H in a tube of radius 10, m = 2, odd in z: a lower bound from the local energy, built term by term

An electron moves at distance r from a charge 1 fixed at the origin, and at distance ρ from the z axis. A hard wall confines it to ρ ≤ 10. E is the lowest level with angular momentum 2 about the z axis that is odd in z. In atomic units
  H = −∇²/2 + V, with V = −1/r.
A large variational calculation gives E ≈ 0.036597 (computed). The task is to prove a lower bound without a basis set.

The configurations are 0 ≤ ρ ≤ r with ρ ≤ 10. The lowest state is unique and has no nodes beyond those that its symmetry forces, so it is χ times a function of r and ρ, where χ = (x + iy)²z. As ∇²χ = 0, ∇²(χf) = χΔf, where Δf = ∇²f + 2∇χ·∇f/χ. Then
  |∇r|² = 1, |∇ρ|² = 1, ∇r·∇ρ = ρ/r, Δr = 8/r, Δρ = 5/ρ.

The local energy of φ = χ exp(−S) is
  W = Hφ/φ = V + ΔS/2 − |∇S|²/2.
For any state ψ of this form, integration by parts gives ⟨ψ|H − W|ψ⟩ = ∫|∇ψ − ψ∇φ/φ|²/2 ≥ 0, so E ≥ inf W (Barta's inequality). Here S must be finite inside the region. It may have cusps, but no kink across a surface, which would add a delta function to W. W is concave in the coefficients of S, so optimizing them is a convex problem with one constraint for each configuration, and only a few constraints are active. Adding a multiple of f to S changes W at the rate Δf/2 − ∇S·∇f. It can raise the best bound by at most its coefficient times the sum of these rates, weighted by the active constraints' Lagrange multipliers. Limits are for ε → 0⁺. Where W diverges, the constraint is that its leading coefficient is not negative, and the rates are those of that coefficient. The rates use the printed coefficients. Multipliers and optimized values are only computed. The multipliers add up to 1, apart from those where W diverges, and negligible ones are left out. “Proved” means that W ≥ the bound, with its denominators cleared, was verified rigorously for all configurations by Bernstein subdivision. Proved bounds are rounded down, and the gaps and their percentages come from the bounds and E as printed.

Start with S = αr + β ln(100 − ρ²), for which
  W = (4α − 1)/r − α²/2 − 6β/(100 − ρ²) + 2αβρ²/(r(100 − ρ²)) − 2(β² + β)ρ²/(100 − ρ²)².
With β = −1 and α = 0.27, E ≥ 0.0184 is proved, which leaves a gap of 0.018 to the computed E.
At the optimum, the active constraints are:
  (1) r = 7.13, ρ = 7.13 (perpendicular to the axis): multiplier 1
  (2) r = 10, ρ = 10 − ε (at the wall, perpendicular to the axis): ε²W → −β²/2 − β/2, multiplier 0.0029
Constraint (1) lies on r = ρ, where
  W = (4α − 1)/ρ − 6β/(100 − ρ²) − 2βρ²/(100 − ρ²)² − (α − 2βρ/(100 − ρ²))²/2.

Each new term comes from a scan of simple ones, with constants sized from the variational wave function. Every candidate in turn is added, with all the coefficients roughly optimized, and one is picked by how much of the gap it closes, with a penalty for a long Δf. The other candidates shown are sampled afterwards, favouring those that gain, but leaving out any that beat it or nearly tie. Pairs of the candidates shown are tried too, though some may be skipped. A pair is kept only if it looks clearly better than those tried that include the term picked and have no tiny coefficient. The search also tries dropping a term that it added earlier, or changing any constant in it. These tries are reported only when they are adopted.

Round 1. About 80 candidates are tried for a term γf, including these:
  f = ρ⁶, Δf = 60ρ⁴.
  f = ln(100 + ρ²), Δf = 12/(100 + ρ²) − 4ρ²/(100 + ρ²)².
  f = ln(20 + r² − ρ²), Δf = 6/(20 + r² − ρ²) − 4r²/(20 + r² − ρ²)² + 4ρ²/(20 + r² − ρ²)².
  f = ρ²/r, Δf = 12/r − 10ρ²/r³.
  f = rρ²/(30 + r²), Δf = 12r/(30 + r²) + 12ρ²/(r(30 + r²)) − 30rρ²/(30 + r²)² + 8r³ρ²/(30 + r²)³.
  f = ln(200 + r²), Δf = 18/(200 + r²) − 4r²/(200 + r²)².
With all the coefficients optimized again:
  f | rates at (1), (2) | weighted sum | best γ | bound
  ρ⁶ | 16000, 0 | 16000 | 0.00000015 | 0.0206
  ln(100 + ρ²) | −0.018, 0 | −0.018 | −0.060 | 0.0194
  ln(20 + r² − ρ²) | 0.15, 0 | 0.15 | 0.083 | 0.0264
  ρ²/r | −0.42, 0 | −0.42 | −0.013 | 0.0235
  rρ²/(30 + r²) | −0.25, 0 | −0.25 | −0.018 | 0.0217
  ln(200 + r²) | 0.0024, 0 | 0.0024 | 0.62 | 0.0197
Some of their pairs, including the one that looked best, as γf + δg:
  f | g | best γ, δ | bound
  ln(100 + ρ²) | ln(20 + r² − ρ²) | 0.099, 0.16 | 0.0290
  ln(20 + r² − ρ²) | ln(200 + r²) | 0.079, 0.056 | 0.0264
  rρ²/(30 + r²) | ln(200 + r²) | −0.012, 0.50 | 0.0225
  ln(100 + ρ²) | rρ²/(30 + r²) | 1.4, −0.15 | 0.0310
Keep ln(100 + ρ²) and rρ²/(30 + r²), so that S = αr + β ln(100 − ρ²) + γ ln(100 + ρ²) + δrρ²/(30 + r²).
With δ = −0.15, γ = 1.4, β = −1 and α = 0.31, E ≥ 0.0309 is proved, which leaves a gap of 0.0057.
At the optimum, the active constraints are:
  (1) r = 9.5, ρ = 6.2 (at 41° to the axis): multiplier 0.73
  (2) r = 6.65, ρ = 6.65 (perpendicular to the axis): multiplier 0.27
  (3) r = 10, ρ = 10 − ε (at the wall, perpendicular to the axis): ε²W → −β²/2 − β/2, multiplier 0.062

Round 2. Try other constants in the term ln(100 + ρ²), written as ln(k + ρ²):
  k = 20: 0.0275
  k = 50: 0.0288
  k = 300: 0.0325
  k = 500: 0.0315
Keep k = 300, so that S = αr + β ln(100 − ρ²) + γ ln(300 + ρ²) + δrρ²/(30 + r²).
With δ = −0.2, γ = 4.8, β = −0.949 and α = 0.3146, E ≥ 0.0323 is proved, which leaves a gap of 0.0043.
At the optimum, the active constraints are:
  (1) r = 10.1, ρ = 5.6 (at 34° to the axis): multiplier 0.62
  (2) r = 4.4, ρ = 4.4 (perpendicular to the axis): multiplier 0.2
  (3) r = 8.7, ρ = 8.7 (perpendicular to the axis): multiplier 0.18

Round 3. About 80 candidates are tried for a term ηf, including these:
  f = ρ³/(3 + r)², Δf = 21ρ/(3 + r)² − 28ρ³/(r(3 + r)³) + 6ρ³/(3 + r)⁴.
  f = ln(20 + r² − ρ²).
  f = ρ⁴/(r³(30 + r)), Δf = 32ρ²/(r³(30 + r)) − 36ρ⁴/(r⁵(30 + r)) − 10ρ⁴/(r⁴(30 + r)²) + 2ρ⁴/(r³(30 + r)³).
One more from the sample is left out, because its weighted sum of rates is unreliable.
With all the coefficients optimized again:
  f | rates at (1), (2), (3) | weighted sum | best η | bound
  ρ³/(3 + r)² | 0.13, 0.019, −0.72 | −0.045 | −0.035 | 0.0331
  ln(20 + r² − ρ²) | −0.037, 0.15, 0.15 | 0.034 | 0.074 | 0.0337
  ρ⁴/(r³(30 + r)) | 0.0052, −0.027, −0.029 | −0.0074 | −0.21 | 0.0335
Keep ln(20 + r² − ρ²), so that S = αr + β ln(100 − ρ²) + γ ln(300 + ρ²) + δrρ²/(30 + r²) + η ln(20 + r² − ρ²).
With η = 0.07, δ = −0.17, γ = 4.45, β = −0.983 and α = 0.2864, E ≥ 0.0336 is proved, which leaves a gap of 0.0030.
At the optimum, the active constraints are:
  (1) r = 9, ρ = 6.15 (at 43° to the axis): multiplier 0.8493
  (2) r = 4, ρ = 4 (perpendicular to the axis): multiplier 0.09
  (3) r = 9.26, ρ = 9.18 (at 82° to the axis): multiplier 0.06
  (4) r = 7, ρ = 4 (at 35° to the axis): multiplier 0.0007

Round 4. About 70 candidates are tried for a term ζf, including these:
  f = ρ, Δf = 5/ρ. It makes εW → 5ζ/2 at r = 5 + ε, ρ = ε, so ζ ≥ 0.
  f = ρ²/(r(3 + r)), Δf = 12/(r(3 + r)) − 10ρ²/(r³(3 + r)) − 10ρ²/(r²(3 + r)²) + 2ρ²/(r(3 + r)³).
  f = r², Δf = 18. It makes ε²W → −2ζ² at r = 1/ε, ρ = 0, so ζ = 0.
  f = ln(30 + r²), Δf = 18/(30 + r²) − 4r²/(30 + r²)².
With all the coefficients optimized again:
  f | rates at (1), (2), (3), (4) | weighted sum | best ζ | bound
  ρ | 0.0057, 0.27, −1.2, 0.37 | −0.043 | no gain (meaning under about 1% of what is left to gain)
  ρ²/(r(3 + r)) | 0.0052, −0.076, −0.050, 0.039 | −0.0054 | −0.012 | 0.03375
  ln(30 + r²) | −0.0053, 0.12, −0.17, 0.035 | −0.0039 | −0.61 | 0.03460
Keep ln(30 + r²), so that S = αr + β ln(100 − ρ²) + γ ln(300 + ρ²) + δrρ²/(30 + r²) + η ln(20 + r² − ρ²) + ζ ln(30 + r²).
With ζ = −0.6, η = 0.06, δ = −0.12, γ = 3, β = −0.968 and α = 0.3995, E ≥ 0.03455 is proved, which leaves a gap of 0.0020.

So far, S = 0.3995r − 0.968 ln(100 − ρ²) + 3 ln(300 + ρ²) − 0.12rρ²/(30 + r²) + 0.06 ln(20 + r² − ρ²) − 0.6 ln(30 + r²)
gives E ≥ 0.03455. The gap is 11% of the first one. Optimized, all the terms give 0.0346, and leaving out one that was added earlier would give:
  without ln(300 + ρ²): 0.0283
  without rρ²/(30 + r²): 0.0306
  without ln(20 + r² − ρ²): 0.0326

The search went further. Those steps are left out, as each gained little or was not proved, but they did lead to a better bound. The best one proved is E ≥ 0.035, which leaves a gap of 0.0016, and comes from
  S = 0.3902r − 0.993 ln(100 − ρ²) + 4.17 ln(300 + ρ²) − 0.11rρ²/(30 + r²) + 0.13 ln(20 + r² − ρ²) − 0.6 ln(30 + r²) − 0.09rρ²/(100 + r²) + 0.001ρ⁴/r².